One electron in Li₄H₄¹⁵⁺, with neighbouring nuclei 0.5 bohr apart

Nuclei of charges 3, 3, 3, 3, 1, 1, 1 and 1 are fixed on one and then the other inscribed tetrahedron of a cube of edge 0.5 bohr. In atomic units and in the continuum, an electron has h = −∇²/2 − Σ Zₖ/rₖ. Bound its lowest level E.

Final and intermediate bounds are rounded outwards (lower ones down, upper ones up), with their coefficients and those of P rounded in the safe direction and distances between nuclei down. Gaps come from the printed bounds.

1. The united atom. With kinetic shares 3/16, 3/16, 3/16, 3/16, 1/16, 1/16, 1/16, 1/16, h is an average of atoms of charge 16, so E ≥ −16²/2 = −128.

2. One function on each nucleus. With K = (κ² − ∇²)/2, each 1/rₖ is K/κ on e^(−κrₖ) and at most K/(2κ) on its K-orthogonal complement (Coulomb Sturmians). In K's inner product their normalized overlap is S = (1 + κd)e^(−κd) at distance d. So h's nth level is at least −κ²/2 if Σ Zₖ + λₙ ≤ 2κ, where λₙ is the nth largest eigenvalue of SₖₗZₗ.
At κ = 9.57, S is at most 0.0484 (d = 0.5), 0.0090 (d = 0.5√2) and 0.0024 (d = 0.5√3), and λ₁ is at most the largest row sum with the weights 1, 1, 1, 1, 0.21, 0.21, 0.21, 0.21:
nuclei 1, 2, 3 and 4: 3 + 0.63·0.0484 + 9·0.0090 + 0.21·0.0024 ≤ 3.112
nuclei 5, 6, 7 and 8: 1 + (9·0.0484 + 0.63·0.0090 + 3·0.0024)/0.21 ≤ 3.136
As 16 + 3.136 ≤ 2·9.57, E ≥ −9.57²/2 ≥ −45.80.

3. Sharing between pairs of nuclei. Take a charge 2/3 from each end of 1–2, 1–3, 1–4, 2–3, 2–4, 3–4 and a charge 1 from each end of 1–5, 2–6, 3–7, 4–8, and share the kinetic energy in proportion to charge. That makes h an average of diatomics h′ with charges 8 and 8. Rounding a length down only lowers the lowest level of h′ (Lieb and Simon). Let R be a diatomic's length, and r₁ and r₂ the distances to its ends. Put ξ = (r₁ + r₂)/R, η = (r₂ − r₁)/R, x = η² and ψ = (ξ + c)^σ·e^(−pξ)P(x), with σ = 16R/(2p) − 1. Then h′ψ/ψ + 2p²/R² = (GP/P − f)/(2r₁r₂), where y = 1/(ξ + c),
f = σ[2pc + σ + 1 − 2(p(c² − 1) + cσ)y + (σ − 1)(c² − 1)y²] and GP = (1 − x)(p²P − 2P′ − 4xP″) + 4xP′.
By Barta's inequality, P > 0 and GP ≥ P·max f prove that h′ is at least −2p²/R². P comes from the power series, and a polynomial is nonnegative on [0, 1] if its coefficients' running sums are.
R = 0.707, p = 3.34: σ = 11.312/6.68 − 1 ≈ 0.69341, and c = 0.9 gives f ≤ 5.344 + 0.015y + 0.041y² ≤ 5.364 for 0 < y ≤ 1/1.9. P = 1 + 2.89x + 1.91x² + 0.56x³ + 0.1x⁴ has GP − 5.364P = 0.0116 + 0.002124x + 0.222272x² − 0.1439x³ + 1.532024x⁴ − 1.11556x⁵, with running sums 0.0116, 0.013724, 0.235996, 0.092096, 1.62412, 0.50856. So h′ ≥ −2·3.34²/0.707² ≥ −44.64.
R = 0.866, p = 3.97: σ = 13.856/7.94 − 1 ≈ 0.74509, and c = 0.9 gives f ≤ 6.625 + 0.125y + 0.037y² ≤ 6.702 for 0 < y ≤ 1/1.9. P = 1 + 4.52x + 4.36x² + 1.84x³ + 0.45x⁴ has GP − 6.702P = 0.0189 − 0.014672x + 0.257536x² + 0.030852x³ + 7.476449x⁴ − 7.092405x⁵, with running sums 0.0189, 0.004228, 0.261764, 0.292616, 7.769065, 0.67666. So h′ ≥ −2·3.97²/0.866² ≥ −42.04.
Hence E ≥ −(1/2)·44.64 − (1/2)·42.04 = −43.34.

4. A trial state. Put (3 + 3s + s²)e^(−s) at the centre of charge, with s = 6.4r. Its kinetic energy is (3/22)·6.4², and its potential is 6.4·v(s), with v = 1/s − (1/s + 148/99 + 98s/99 + 4s²/11 + 2s³/27 + 2s⁴/297)e^(−2s).
Charge 16 at distance 0.5√(3/4): s ≤ 2.7713 and v ≥ 0.32416.
So E ≤ (3/22)·6.4² − 6.4·(16·0.32416) ≤ −27.60.

Result: −43.34 ≤ E ≤ −27.60. Relative to the trial state's total binding, 27.60, the gaps are 364% (united atom), 65.9% (Sturmians) and 57.0% (pairs of nuclei). A Gaussian basis gives −28.35 (uncertified), 14.99 above the lower bound and 0.75 below the upper. The nuclei repel by 36/0.5 + 60/(0.5√2) + 12/(0.5√3) ≥ 170.70, so the total is at least 127.36, above the −9/2 of separated nuclei.

Second case. Nuclei of charges 3, 3, 3, 3, 1, 1, 1 and 1 are fixed on one and then the other inscribed tetrahedron of a cube of edge 0.8 bohr.

1. The united atom. As in the last case.

2. One function on each nucleus.
At κ = 9.53, S is at most 0.0043 (d = 0.8), 0.0003 (d = 0.8√2) and 0.0001 (d = 0.8√3), and λ₁ is at most the largest row sum with the weights 1, 1, 1, 1, 0.019, 0.019, 0.019, 0.019:
nuclei 1, 2, 3 and 4: 3 + 0.057·0.0043 + 9·0.0003 + 0.019·0.0001 ≤ 3.003
nuclei 5, 6, 7 and 8: 1 + (9·0.0043 + 0.057·0.0003 + 3·0.0001)/0.019 ≤ 3.054
As 16 + 3.054 ≤ 2·9.53, E ≥ −9.53²/2 ≥ −45.42.

3. Sharing between pairs of nuclei. Take a charge 2/3 from each end of 1–2, 1–3, 1–4, 2–3, 2–4, 3–4 and a charge 1 from each end of 1–5, 2–6, 3–7, 4–8, and share the kinetic energy in proportion to charge. That makes h an average of diatomics h′ with charges 8 and 8. Rounding a length down only lowers the lowest level of h′ (Lieb and Simon).
R = 1.13, p = 5.01: σ = 18.08/10.02 − 1 ≈ 0.80439, and c = 0.92 gives f ≤ 8.867 + 0.048y + 0.025y² ≤ 8.899 for 0 < y ≤ 1/1.92. P = 1 + 8.1x + 12.89x² + 8.779x³ + 3.346x⁴ + 0.831x⁵ has GP − 8.899P = 0.0011 + 0.04881x − 0.048631x² + 0.0311679x³ − 0.0228973x⁴ + 20.8881795x⁵ − 20.8581831x⁶, with running sums 0.0011, 0.04991, 0.001279, 0.0324469, 0.0095496, 20.8977291, 0.039546. So h′ ≥ −2·5.01²/1.13² ≥ −39.32.
R = 1.38, p = 6.01: σ = 22.08/12.02 − 1 ≈ 0.83694, and c = 0.93 gives f ≤ 10.894 + 0.057y + 0.019y² ≤ 10.929 for 0 < y ≤ 1/1.93. P = 1 + 12.59x + 29.71x² + 29.59x³ + 16.34x⁴ + 5.772x⁵ + 1.44x⁶ has GP − 10.929P = 0.0111 + 0.055849x + 0.175522x² + 0.016478x³ − 0.171185x⁴ + 0.0405952x⁵ + 52.4299668x⁶ − 52.012944x⁷, with running sums 0.0111, 0.066949, 0.242471, 0.258949, 0.087764, 0.1283592, 52.558326, 0.545382. So h′ ≥ −2·6.01²/1.38² ≥ −37.94.
Hence E ≥ −(1/2)·39.32 − (1/2)·37.94 = −38.63.

4. A ball around each nucleus. For any vector field F, −∇² ≥ div F − F². Take F outward, of size Z(1 − x²) with x = r/a, in disjoint balls of radius a, and zero outside. In a ball that leaves the potential −W, with W ≤ Z²(1 − x²)²/2 + 2Zx/a + Σ Zₖ/(dₖ − ax), summed over the other nuclei at distances dₖ. That sum is convex, so it lies below its chord. The resulting quartic is convex for x ≥ 0.6, and below that x² − x⁴/2 ≥ 0.82x². Outside the balls the attraction is harmonic, so it peaks on a surface, where it's below W. Hence E ≥ −max W.
Nuclei 1, 2, 3 and 4, a = 0.4: the chord runs from 3/0.8 + 9/1.131 + 1/1.385 ≤ 12.43 to 3/0.4 + 9/0.731 + 1/0.985 ≤ 20.83, so
W ≤ 16.93 + 23.4x − 9x² + 9x⁴/2 ≤ max(16.93 + 0.6·23.4 − 0.36·7.38, 35.83) = 35.83.
Nuclei 5, 6, 7 and 8, a = 0.4: the chord runs from 9/0.8 + 3/1.131 + 3/1.385 ≤ 16.07 to 9/0.4 + 3/0.731 + 3/0.985 ≤ 29.65, so
W ≤ 16.57 + 18.58x − x² + x⁴/2 ≤ max(16.57 + 0.6·18.58 − 0.36·0.82, 34.65) = 34.65.
So E ≥ −35.83.

5. A trial state. Put (3 + 3s + s²)e^(−s) at the centre of charge, with s = 4.5r. Its kinetic energy is (3/22)·4.5², and its potential is 4.5·v(s), with v = 1/s − (1/s + 148/99 + 98s/99 + 4s²/11 + 2s³/27 + 2s⁴/297)e^(−2s).
Charge 16 at distance 0.8√(3/4): s ≤ 3.1177 and v ≥ 0.29858.
So E ≤ (3/22)·4.5² − 4.5·(16·0.29858) ≤ −18.73.

Result: −35.83 ≤ E ≤ −18.73. Relative to the trial state's total binding, 18.73, the gaps are 583% (united atom), 142% (Sturmians), 106% (pairs of nuclei) and 91.3% (balls). A Gaussian basis gives −19.47 (uncertified). The nuclei repel by 36/0.8 + 60/(0.8√2) + 12/(0.8√3) ≥ 106.69, so the total is at least 70.86, above the −9/2 of separated nuclei.

Third case. Nuclei of charges 3, 3, 3, 3, 1, 1, 1 and 1 are fixed on one and then the other inscribed tetrahedron of a cube of edge 1.2 bohr.

1. The united atom. As in the last case.

2. One function on each nucleus.
At κ = 9.51, S is at most 0.0002 (d = 1.2), 0.0001 (d = 1.2√2) and 0.0001 (d = 1.2√3), and λ₁ is at most the largest row sum with the weights 1, 1, 1, 1, 0.01, 0.01, 0.01, 0.01:
nuclei 1, 2, 3 and 4: 3 + 0.03·0.0002 + 9·0.0001 + 0.01·0.0001 ≤ 3.001
nuclei 5, 6, 7 and 8: 1 + (9·0.0002 + 0.03·0.0001 + 3·0.0001)/0.01 ≤ 1.211
As 16 + 3.001 ≤ 2·9.51, E ≥ −9.51²/2 ≥ −45.23.

3. A ball around each nucleus.
Nuclei 1, 2, 3 and 4, a = 0.6: the chord runs from 3/1.2 + 9/1.697 + 1/2.078 ≤ 8.285 to 3/0.6 + 9/1.097 + 1/1.478 ≤ 13.89, so
W ≤ 12.785 + 15.61x − 9x² + 9x⁴/2 ≤ max(12.785 + 0.6·15.61 − 0.36·7.38, 23.895) ≤ 23.90.
Nuclei 5, 6, 7 and 8, a = 0.6: the chord runs from 9/1.2 + 3/1.697 + 3/2.078 ≤ 10.72 to 9/0.6 + 3/1.097 + 3/1.478 ≤ 19.77, so
W ≤ 11.22 + 12.39x − x² + x⁴/2 ≤ max(11.22 + 0.6·12.39 − 0.36·0.82, 23.11) = 23.11.
So E ≥ −23.9.

4. A trial state. Put (3 + 3s + s²)e^(−s) at the centre of charge, with s = 3.3r. Its kinetic energy is (3/22)·3.3², and its potential is 3.3·v(s), with v = 1/s − (1/s + 148/99 + 98s/99 + 4s²/11 + 2s³/27 + 2s⁴/297)e^(−2s).
Charge 16 at distance 1.2√(3/4): s ≤ 3.4295 and v ≥ 0.27754.
So E ≤ (3/22)·3.3² − 3.3·(16·0.27754) ≤ −13.16.

Result: −23.9 ≤ E ≤ −13.16. Relative to the trial state's total binding, 13.16, the gaps are 873% (united atom), 244% (Sturmians) and 81.6% (balls). A Gaussian basis gives −13.96 (uncertified). The nuclei repel by 36/1.2 + 60/(1.2√2) + 12/(1.2√3) ≥ 71.12, so the total is at least 47.22, above the −9/2 of separated nuclei.